Bose–Hubbard model on the chain with third neighbours at filling 1

Each site of the infinite chain with third neighbours (short bonds join i to i + 1, and long bonds i to i + 3) holds any number of bosons, n = b†b. A site has 2 short bonds and 2 long bonds.
H = −Σ_short K_ij − ¼ Σ_long K_ij + Σ u_i, with K_ij = b_i†b_j + h.c. and u = 5n(n − 1).
Bound e, the lowest energy per site at mean density ⟨n⟩ = 1.

Bounds and percentage ranges are rounded outwards (lower ends down, upper ends up). Gaps and other percentages come from the printed numbers.

Anderson's bound writes H as a sum of overlapping cluster Hamiltonians h, each at least its lowest level. A chemical potential handles the density: replacing u by v = u − 0.5n shifts e by −0.5. Each h conserves N = Σ n, so small N can be diagonalized (levels at or near the minimum are rounded down, to certified floors). For the tail of large N, h is bounded by a sum of one-site floors, since ±K_ij ≤ n_i + n_j.
A short bond has h = −K₁₂ + 0.4(v₁ + v₂). On |1, 1⟩, |2, 0⟩ (symmetrized) it is [−0.4, −2; −2, 3.6]. For N = 0…2 the lowest levels are 0, −1.2, −1.2285. For whole n the floor is 2n² − 3.2n ≥ 3n − 4.4 on each end, so h ≥ 3N − 8.8, which is at least 0.2 from N = 3 on.
A long bond has 1/4 times the h of a short bond.
So e ≥ 0.5 − 1.2285 − 0.3072 ≥ −1.036.

For the star of bonds around a site, let h be 0.69u − 2.79n at the centre, plus the mean of 0.28u − 0.9n − K over its 2 short neighbours, plus the mean of 0.03u − 0.06n − 0.25K over its 2 long neighbours. For N = 0…8 the lowest levels are 0, −2.997, −3.75, −4.221, −4.304, −4.3464, −4.296, −4.188, −4.004, and none is below −3.756 from there to N = 13. For whole n the floor is 3.45n² − 7.49n ≥ 0.6n − 4.64 on the centre, 0.7n² − 1.65n ≥ 0.6n − 1.7 on each of 2 tips and 0.075n² − 0.23n ≥ 0.6n − 2.28 on each of 2 tips, so h ≥ 0.6N − 12.6, which is at least −4.2 from N = 14 on. The stars add up to H with u replaced by u − 3.75n, so e ≥ 3.75 − 4.3464 ≥ −0.597.

Trial states bound e from above. The best Gutzwiller product of one-site states that was found has probabilities P(0), P(1), … ≈ 0.090, 0.821, 0.088, 0.001, <0.001, … with |⟨b⟩| = 0.67. From its unrounded amplitudes, on-site energy 0.91637 and hopping −1.12336 give e ≤ −0.206. Products of clusters of 2 sites, holding 1/2 of the short bonds, give −0.288. A pair gas starts from n = 1 everywhere, with energy 0. Exciting a bond to (|2, 0⟩ + |0, 2⟩)/√2 costs Δ = 10, with matrix element τ = 2 and 1/2 on short and long bonds. Let ψ be the square root of a distribution that excites disjoint bonds with weight y² each, y = 0.18 and 0.044. As ψ ≥ 0 and no off-diagonal element of H is positive, other hops can be dropped, and a bond that is excited with probability w adds at most w(Δ − 2τ/y). The monomer–dimer recursion gives w ≥ 0.02936 and 0.001705. With 1 and 1 bonds per site that adds at most −0.380, so e ≤ −0.380. Matrix-product states of bond dimension 2, 4, 8 and 12 give −0.350, −0.464, −0.478 and −0.479.

In the table, a cluster's bonds first have equal weights within a class, each with its share of its ends. Then each u, n and bond gets its own weight. The chemical potential is optimized for every entry. Sectors up to the listed N are certified one by one, on symmetric states, which hold the lowest level by Perron–Frobenius. Two 4-rings on one bond include any other bond among their sites. A double star is a bond and every bond that touches it. 'With all neighbours' adds every adjacent site, and all bonds among them. An asterisk means that the tail's floor is reached, so a higher N could do better. Gaps from the reweighted bounds to −0.479 are relative to T = 1.06, the size of the hopping energy in the matrix-product state.
clusters | sites | N ≤ | states in the largest sector | e ≥ (equal) | e ≥ (reweighted) | gap | seconds
bonds | 2, 2 | 24 | 13 | −1.036 | −1.036 | 53% | 0.2
4-rings | 4, 4 | 8 | 85 | −0.705 | −0.676 | 19% | 0.3
4 consecutive sites | 4 | 8 | 85 | −0.678 | −0.676 | 19% | 0.1
stars | 5 | 14 | 960 | −0.642 | −0.597 | 11% | 1
5 consecutive sites | 5 | 9 | 365 | −0.607 | −0.592 | 11% | 0.5
two 4-rings on one bond | 6, 6 | 13 | 8568 | −0.606 | −0.568 | 8.4% | 43
6 consecutive sites | 6 | 11 | 2184 | −0.576 | −0.550 | 6.7% | 0.6
7 consecutive sites | 7 | 15 | 27192 | −0.556 | −0.527 | 4.5% | 11
double stars | 8, 8 | 17 | 58773 | −0.606 | −0.536* | 5.4% | 87
8 consecutive sites | 8 | 17 | 173052 | −0.543 | −0.512 | 3.1% | 150
bonds with all neighbours | 8, 8 | 14 | 58200 | −0.549 | −0.514* | 3.3% | 55

Once averaged over the lattice's symmetries, a state has the same ⟨n⟩, ⟨u⟩ and ⟨K⟩ throughout each class, and reweighting exploits that. The optimum of the equally weighted 8 consecutive sites has these uncertified averages:
part | averages | its best share of the class's u or K
α: 2 sites of degree 2 | ⟨n⟩ = 1.00, ⟨u⟩ = 0.53 | 0.02
β: 2 sites of degree 3 | ⟨n⟩ = 1.00, ⟨u⟩ = 0.70 | 0.12
γ: 2 sites of degree 4 | ⟨n⟩ = 1.00, ⟨u⟩ = 0.66 | 0.58
δ: 2 sites of degree 3 | ⟨n⟩ = 1.00, ⟨u⟩ = 0.65 | 0.28
2 short bonds α–β | ⟨K⟩ = 1.10 | 0.05
2 long bonds α–γ | ⟨K⟩ = 0.72 | 0.39
2 short bonds β–δ | ⟨K⟩ = 1.00 | 0.19
2 long bonds β–γ | ⟨K⟩ = 0.67 | 0.46
2 short bonds δ–γ | ⟨K⟩ = 0.98 | 0.45
1 long bond δ–δ | ⟨K⟩ = 0.68 | 0.15
1 short bond γ–γ | ⟨K⟩ = 0.96 | 0.31
After reweighting, ⟨u⟩ = 0.66 on sites, ⟨K⟩ = 0.99 on short bonds and ⟨K⟩ = 0.71 on long bonds. Leaving the weights of n, of u or of the bonds unoptimized gives −0.531, −0.541 or −0.538. With all weights free, also making equivalent sites agree on every P(n) up to n = 4 is inconclusive, as that search ended with a weaker bound. At the reweighted optimum (−0.512) the 8-site cluster has N = 8, and P(n) ≈ 0.065, 0.870, 0.064, 0.001, <0.001, … on a site of degree 4, against 0.058, 0.885, 0.057, <0.001, … in the matrix-product state. Thus −0.512 ≤ e ≤ −0.479, and the Gutzwiller bound is too high by 25% to 29% of T.

With the hopping scaled by s, using reweighted 6 consecutive sites:
s | e ≥ | Gutzwiller e ≤ | its largest |⟨b⟩|
1/4 | −0.029 (limited by the tail) | 0.000 | 0
1/2 | −0.120 | 0.000 | 0
3/4 | −0.289 | −0.011 | 0.37
5/4 | −0.903 | −0.541 | 0.78
3/2 | −1.325 | −0.949 | 0.83
2 | −2.297 | −1.889 | 0.89
As e is concave in s, the true hopping energy at s = 1 is at least (−1.325 + 0.479)/0.5 = −1.692 and at most (−0.479 + 0.289)/0.25 = −0.76.